Finite-size gap criteria for a spin-2 chain with a deformed double valence bond

On an infinite chain with the spin-2 states |2⟩, |1⟩, |0⟩, |−1⟩, |−2⟩, Ω has amplitudes ⋯A(s₁)A(s₂)⋯, where
A(2) = [[0,0,6], [0,0,0], [0,0,0]]
A(1) = [[0,1,0], [0,0,−1], [0,0,0]]
A(0) = [[1,0,0], [0,−1,0], [0,0,1]]
A(−1) = [[0,0,0], [−1,0,0], [0,1,0]]
A(−2) = [[0,0,0], [0,0,0], [1,0,0]]
In H = Σhᵢ, each h projects 2 adjacent sites on the kernel of their density matrix in Ω. Bound the bulk gap Δ.

All bounds are rounded outwards (lower ones down, upper ones up).

The entries of A(s₁)A(s₂) give the 2-site states that occur in Ω:
(1,1): 6|2,−2⟩ − |1,−1⟩ + |0,0⟩
(1,2): 6|2,−1⟩ − |1,0⟩ + |0,1⟩
(1,3): 6|2,0⟩ − |1,1⟩ + 6|0,2⟩
(2,1): −|1,−2⟩ + |0,−1⟩ − |−1,0⟩
(2,2): −|1,−1⟩ + |0,0⟩ − |−1,1⟩
(2,3): −|1,0⟩ + |0,1⟩ − 6|−1,2⟩
(3,1): |0,−2⟩ − |−1,−1⟩ + |−2,0⟩
(3,2): |0,−1⟩ − |−1,0⟩ + |−2,1⟩
(3,3): |0,0⟩ − |−1,1⟩ + 6|−2,2⟩
They span 9 of 25 dimensions. Products of length 2 span all 3×3 matrices and 3 sites have exactly 9 zero-energy states. So on any longer stretch those differ only by their end indices, and Ω is the infinite chain's only one. The range of h is the orthogonal complement, spanned by these vectors:
|2,2⟩; |2,1⟩; |1,2⟩; |−1,−2⟩; |−2,−1⟩; |−2,−2⟩
|2,0⟩ − |0,2⟩; |2,0⟩ + 6|1,1⟩
|1,0⟩ + |0,1⟩; |2,−1⟩ + 3|1,0⟩ − 3|0,1⟩ − |−1,2⟩
|2,−2⟩ − 6|0,0⟩ − 6|−1,1⟩; 6|1,−1⟩ + 6|0,0⟩ − |−2,2⟩
|0,−1⟩ + |−1,0⟩; |1,−2⟩ + |0,−1⟩ − |−2,1⟩
|0,−2⟩ + |−1,−1⟩; |0,−2⟩ − |−2,0⟩

H² is H plus anticommutators, and only those of overlapping terms can be negative. Projectors obey {h₁,h₂} ≥ −c(h₁ + h₂), where c² is the largest eigenvalue x < 1 of h₁h₂. Its distinct blocks with such an x above 0:
On the 5 states connected to |2,2,0⟩ h₁ and h₂ have ranks 4 and 4; (5329x − 1296)(x − 1)³ = 0; x = 0.243
On the 10 states connected to |2,2,−1⟩ h₁ and h₂ have ranks 7 and 7; (x − 1)⁴(2131600x³ − 2029289x² + 50941x − 324) = 0; x = 0.926
On the 15 states connected to |2,2,−2⟩ h₁ and h₂ have ranks 9 and 9; x = 0.709
On the 18 states connected to |2,1,−2⟩ h₁ and h₂ have ranks 10 and 10; x = 0.501
On the 19 states connected to |2,0,−2⟩ h₁ and h₂ have ranks 10 and 10; x = 0.510
On the 18 states connected to |2,−1,−2⟩ h₁ and h₂ have ranks 10 and 10; x = 0.801
On the 15 states connected to |2,−2,−2⟩ h₁ and h₂ have ranks 9 and 9; x = 0.805
On the 10 states connected to |1,−2,−2⟩ h₁ and h₂ have ranks 7 and 7; (x − 1)⁴(225x³ − 166x² + 29x − 1) = 0; x = 0.496
On the 5 states connected to |0,−2,−2⟩ h₁ and h₂ have ranks 4 and 4; (9x − 1)(x − 1)³ = 0; x = 1/9
So c ≤ 0.963: H² ≥ (1 − 2c)H has coefficient −0.926 and fails.

Finite-size criteria. Let εₘ be the least nonzero level of m consecutive terms. Here ε₄ ≥ 0.0397, so for weights wⱼ the translates of (Σwⱼhⱼ)² sum to at least ε₄(Σwⱼ)²H/4, by Cauchy–Schwarz. That sum counts the products of terms n apart with weight qₙ = Σwⱼwⱼ₊ₙ. Compared with q₁H², it lacks only products of commuting terms, which are ≥ 0, and h² = h bounds its excess.
Knabe's flat weights: w = (1, 1, 1, 1), q = (4, 3, 2, 1), so 3H² + H ≥ (4²/4)·0.0397H, which is empty unless ε₄ > 1/4.
Gosset and Mozgunov's j(m + 1 − j): w = (2, 3, 3, 2), q = (26, 21, 12, 4), so 21H² + 5H ≥ (10²/4)·0.0397H, which is empty unless ε₄ > 1/5.

The transfer map E(X) = ΣA(s)XA(s)ᵀ is [[1,1,36], [1,1,1], [1,1,1]] on X₁₁,X₂₂,X₃₃, [[−1,−1], [−1,−1]] on X₁₂,X₂₃ (likewise transposed) and 1 on X₁₃ (likewise transposed). From (x + 2)²x³(x − 1)²(x² − 3x − 35) = 0 its top eigenvalue is λ = (3 + √149)/2, with left eigenvector L = diag(1, 1, 5.603) and right R = diag(1, 0.1785, 0.1785). The next in modulus is −4.60, so the correlation length is 1.99.

One site has density matrix [[0.38789,0,0,0,0], [0,0.02155,0,0,0], [0,0,0.13152,0,0], [0,0,0,0.12075,0], [0,0,0,0,0.33829]]. A single mode Σₓe^(ikx)(Oₓ − ⟨O⟩)Ω is orthogonal to Ω, so Δ is at most its energy f/S, where f and S are the Fourier sums over all x of ⟨O₀†HOₓ⟩ and of the connected Cₓ = ⟨O₀†Oₓ⟩. Cₓ and S come from unrounded values. The 9 best distinct bounds from Sᶻ and the |s⟩⟨t|, with k the best multiple of π/2 or π/3 for each O:
O | ⟨O⟩ | C₀, C₁, C₂ | f | k | S | Δ ≤
Sᶻ | 0 | 3.05, −2.50, 1.56 | 0.5205 − 0.5205 cos k | π | 15.95 | 0.0653
|2⟩⟨2| | 0.388 | 0.237, −0.150, 0.0911 | 0.0672 − 0.0503 cos k | π | 1.00 | 0.118
|2⟩⟨1| | 0 | 0.0215, 0, 0.00671 | 0.00693 + 0.00265 cos k | π | 0.0398 | 0.108
|0⟩⟨0| | 0.132 | 0.114, 0, 0 | 0.1583 − 0.07011 cos k | 0 | 0.1142 | 0.773
|0⟩⟨−1| | 0 | 0.121, −0.0159, 0.00813 | 0.1439 + 0.01476 cos k | π | 0.1746 | 0.740
|−1⟩⟨0| | 0 | 0.132, −0.0159, 0.00813 | 0.1397 − 0.01062 cos k | π | 0.1853 | 0.812
|−1⟩⟨−2| | 0 | 0.338, 0, 0.00585 | 0.0923 + 0.0356 cos k | π | 0.354 | 0.161
|−2⟩⟨−1| | 0 | 0.121, 0, 0.00585 | 0.1195 + 0.009454 cos k | π | 0.1366 | 0.806
|−2⟩⟨−2| | 0.338 | 0.224, −0.114, 0.0962 | 0.0760 − 0.0297 cos k | π | 0.940 | 0.113
Optimizing a plane wave of one tensor B that replaces the A's on 1, 2, 3 sites (36, 180, 900 parameters, 8 s) gives Δ ≤ 0.0634, 0.0526, 0.0503 at k = π.

The lower bounds from each length follow, but no length makes a finite-size criterion positive. A semidefinite program also looks for a γ for which H² − γH splits into positive m-term pieces and positive distant products, so Δ ≥ γ.
m | largest matrix | εₘ ≥ | unknowns in the program | γ | seconds
2 | 19 | 0.0375 | 21 | fails (≈ −0.60) | 0.07
3 | 85 | 0.0441 | 768 | fails (≈ −0.019) | 1
4 | 381 | 0.0397 | – | not run | 0.6

So Δ ≤ 0.0503, and none of these lower bounds is positive.